Boundary terms in a cluster bound for the pair-hopping model on the triangular lattice at n = 1

Spin-½ electrons move on an infinite two-dimensional lattice. The bond vectors, in the lattice basis, are (1,0), (0,1), (1,1). Each site has six bonds.

  H = Σ_bonds [−t T_ij − W P_ij],

with T_ij = Σ_σ (c†_iσ c_jσ + h.c.), n_i = n_i↑ + n_i↓ and P_ij = c†_i↑ c†_i↓ c_j↓ c_j↑ + h.c. Here t = 1 and W = −2. There is n = 1 electron per site, and e is the ground-state energy per site.

Take the cluster 00 01 02 11 12 22, with sites numbered 1 to 6 in that order. Sites are named by position, so 10 is the site at (1,0). Which equalities between the means of equivalent operators raise its lower bound on e most, starting from equal weights?

Bounds are rounded outwards (lower ones down, upper ones up). Gaps and percentages come from the printed numbers.

Averaging a ground state over the lattice's symmetries keeps its energy and gives equivalent terms equal means. So if a cluster operator h has the same total coefficient, for each type of term, as one cell of H − μ Σ n_i, then e − μ = ⟨h⟩, which is at least the lowest level λ of h over all sectors of particle number and Sᶻ. Each bound has its own best μ, and a cluster's means refer to a mixture of the lowest states of h with the right density. The cluster has the bonds 12 14 23 24 25 35 45 46 56. Equal weights give
  h = −(1/3)(T_12 + T_14 + T_23 + T_24 + T_25 + T_35 + T_45 + T_46 + T_56) + (2/3)(P_12 + P_14 + P_23 + P_24 + P_25 + P_35 + P_45 + P_46 + P_56) − μ[(1/6)(n_1 + n_2 + n_3 + n_4 + n_5 + n_6)],
and e ≥ −2.7966 at μ ≈ 0.00. The largest sector has 400 states. Some of the means that should agree are (uncertified)
  T_12 0.759, T_24 0.613;
  P_12 −0.182, P_24 0.030;
  n_1 1.091, n_2 0.909.

Upper bounds come from trial states. Uncorrelated sites, filled at random, have energy 0. A Hartree–Fock state with no appreciable local spins and about equal densities on all sites gives e ≤ −1.6508. Separate strips holding 5/6 of the bonds, in matrix-product states of bond dimension 120, give e ≤ −1.7563. A gap is the distance from a lower bound to −1.7563, relative to the energy 1.7563 gained over the uncorrelated sites.

If operators F and G are equivalent in the lattice, a multiple of F − G may be added to h, and the best one forces ⟨F⟩ = ⟨G⟩. Below, operators are averaged over the permutations generated by (2 4)(3 6) and (1 3)(4 5). We write d_i = n_i↑ n_i↓, S_i for the spin at i, X_ij = Σ_σ (c†_iσ c_jσ + h.c.) n_i,−σ, S_ij = ½ c†_i σ c_j + h.c. (σ being the Pauli matrices) and R_kij = c†_k↑ c†_k↓ (c_i↓ c_j↑ + c_j↓ c_i↑) + h.c. For the five types of operator whose means disagree most, among simple ones on up to three orbitals, imposing just the most violated relation gives
  n_2 n_4 n_5 − n_1 n_2 n_4, with mean 0.494: e ≥ −2.7728;
  n_1 T_24 − n_2 T_45, with mean 0.448: e ≥ −2.7096;
  R_124 − R_214, with mean 0.428: e ≥ −2.6700;
  X_12 − X_24, with mean 0.276: e ≥ −2.7695;
  P_24 − P_12, with mean 0.212: e ≥ −2.7446.
Each step below makes such trials and keeps the best, reoptimizing all coefficients. An arrow is a translation, and ~ another symmetry.
step | F | G | their sites | ⟨F⟩, ⟨G⟩ before | both after | lower bound | its rise as a share of the starting gap
1 | R_124 | R_214 | 00 01 11 ~ 01 00 11 | 0.525, 0.097 | 0.198 | −2.6700 | 12%
2 | P_24 | P_12 | 01 11 ~ 00 01 | −0.031, −0.162 | −0.096 | −2.6525 | 1.7%
3 | T_12 | T_24 | 00 01 ~ 01 11 | 0.749, 0.579 | 0.660 | −2.6162 | 3.5%
4 | d_1 | d_2 | 00 → 01 | 0.379, 0.284 | 0.335 | −2.6038 | 1.2%
5 | n_2 T_45 | n_2 T_14 | 01 11 12 ~ 01 00 11 | 0.644, 0.606 | 0.619 | −2.6006 | 0.3%
6 | n_2 d_6 | n_1 d_5 | 01 22 ~ 00 12 | 0.327, 0.304 | 0.292 | −2.5986 | 0.2%
7 | S_1·S_25 | S_2·S_46 | 00 01 12 ~ 01 11 22 | 0.077, 0.054 | 0.058 | −2.5859 | 1.2%
8 | n_1 T_24 | n_2 T_14 | 00 01 11 ~ 01 00 11 | 0.639, 0.603 | 0.615 | −2.5821 | 0.4%
9 | X_26 | X_15 | 01 22 ~ 00 12 | −0.350, −0.380 | −0.362 | −2.5796 | 0.2%
10 | n_2 n_4 n_5 | n_1 n_2 n_4 | 01 11 12 ~ 00 01 11 | 0.498, 0.452 | 0.463 | −2.5774 | 0.2%
11 | n_1 T_25 | n_2 T_46 | 00 01 12 ~ 01 11 22 | 0.717, 0.702 | 0.700 | −2.5764 | 0.1%
12 | n_2 d_1 | n_1 d_2 | 01 00 ~ 00 01 | 0.251, 0.246 | 0.246 | −2.5757 | 0.1%

At step 3 the largest mismatch, 0.182 between n_2 T_14 and n_2 T_45, would have gained 0.0215, against 0.0363 for the one kept. Steps 1, 4, 5, 6, 7, 8, 9, 10, 11 and 12 bring in operators that h did not contain. Rounded to three decimals, the final certificate, at μ = 0.187, adds to h
  −0.081(R_124 − R_214) + 0.766(P_24 − P_12) + 0.922(T_12 − T_24) − 0.459(d_1 − d_2) + 0.101(n_2 T_45 − n_2 T_14) + 0.633(n_2 d_6 − n_1 d_5) + 0.985(S_1·S_25 − S_2·S_46) + 0.22(n_1 T_24 − n_2 T_14) + 0.192(X_26 − X_15) + 0.119(n_2 n_4 n_5 − n_1 n_2 n_4) + 0.185(n_1 T_25 − n_2 T_46) + 0.275(n_2 d_1 − n_1 d_2).
With 0, 1, 2, … electrons the lowest levels are about 0.00, −1.41, −2.34, −2.49, −2.68, −2.732, −2.763, −2.741, −2.759, −2.45, −2.20, −0.88, −0.37. The proved minimum gives e ≥ −2.7628 + 0.187 = −2.5758. A separate certificate, not shown, has less rounded coefficients, and its own minimum over all particle numbers gives −2.5757.

Optimizing the weights of H's terms imposes 3 relations and gives −2.6150. Whole families, with Y_ij = Σ_σ (c†_iσ c_jσ + h.c.)(n_i,−σ − n_j,−σ)², add to that:
family | more relations | lower bound | share of that gap closed
+ d_k T_ij | 3 | −2.6016 | 1.6%
+ n_i d_j | 3 | −2.6027 | 1.4%
+ X_ij | 3 | −2.6082 | 0.8%
+ n_k T_ij | 3 | −2.6086 | 0.7%
+ S_k·S_ij | 3 | −2.6116 | 0.4%
+ R_kij | 3 | −2.6117 | 0.4%
+ n_i n_j | 1 | −2.6130 | 0.2%
+ n_k S_i·S_j | 3 | −2.6131 | 0.2%
+ d_k S_i·S_j | 3 | −2.6131 | 0.2%
+ d_i | 1 | −2.6141 | 0.1%
+ S_i·S_j | 1 | −2.6143 | 0.1%
+ the families on up to two orbitals together | 11 | −2.5833 | 3.7%
+ the families on up to three orbitals together | 30 | −2.5676 | 5.5%
The first eight families' largest mismatches at the optimized weights are d_1 T_24 0.232 against d_2 T_14 0.176; n_2 d_1 0.265 against n_1 d_2 0.224; X_21 0.320 against X_24 0.266; n_1 T_24 0.696 against n_2 T_14 0.597; S_2·S_45 −0.101 against S_1·S_24 −0.127; R_124 0.271 against R_214 0.182; n_2 n_4 0.857 against n_1 n_2 0.834; n_2 S_1·S_4 −0.034 against n_1 S_2·S_4 −0.058.
The families n_k n_i n_j, Y_ij and d_i d_j, with three relations in all, gain next to nothing alone and have no row. The last row took 1 s from a warm start, and the twelve chosen relations reach 96% of its gain over their starting point.

The gap 0.8113 of the best bound splits among the terms of H by the difference of their uncertified means:
term | coefficient per site | mean in the bound | in the best trial state | part of the gap
T_ij | −3 | 0.63253 | 0.37017 | 0.787
P_ij | 6 | −0.11166 | −0.10764 | 0.024

Result: −2.5676 ≤ e ≤ −1.7563, a gap of 46%. The lower bound comes from adding the families on up to three orbitals together, by a separate certificate that is not shown. The best mean-field energy found, −1.6508, is too high by 0.1055 to 0.9168.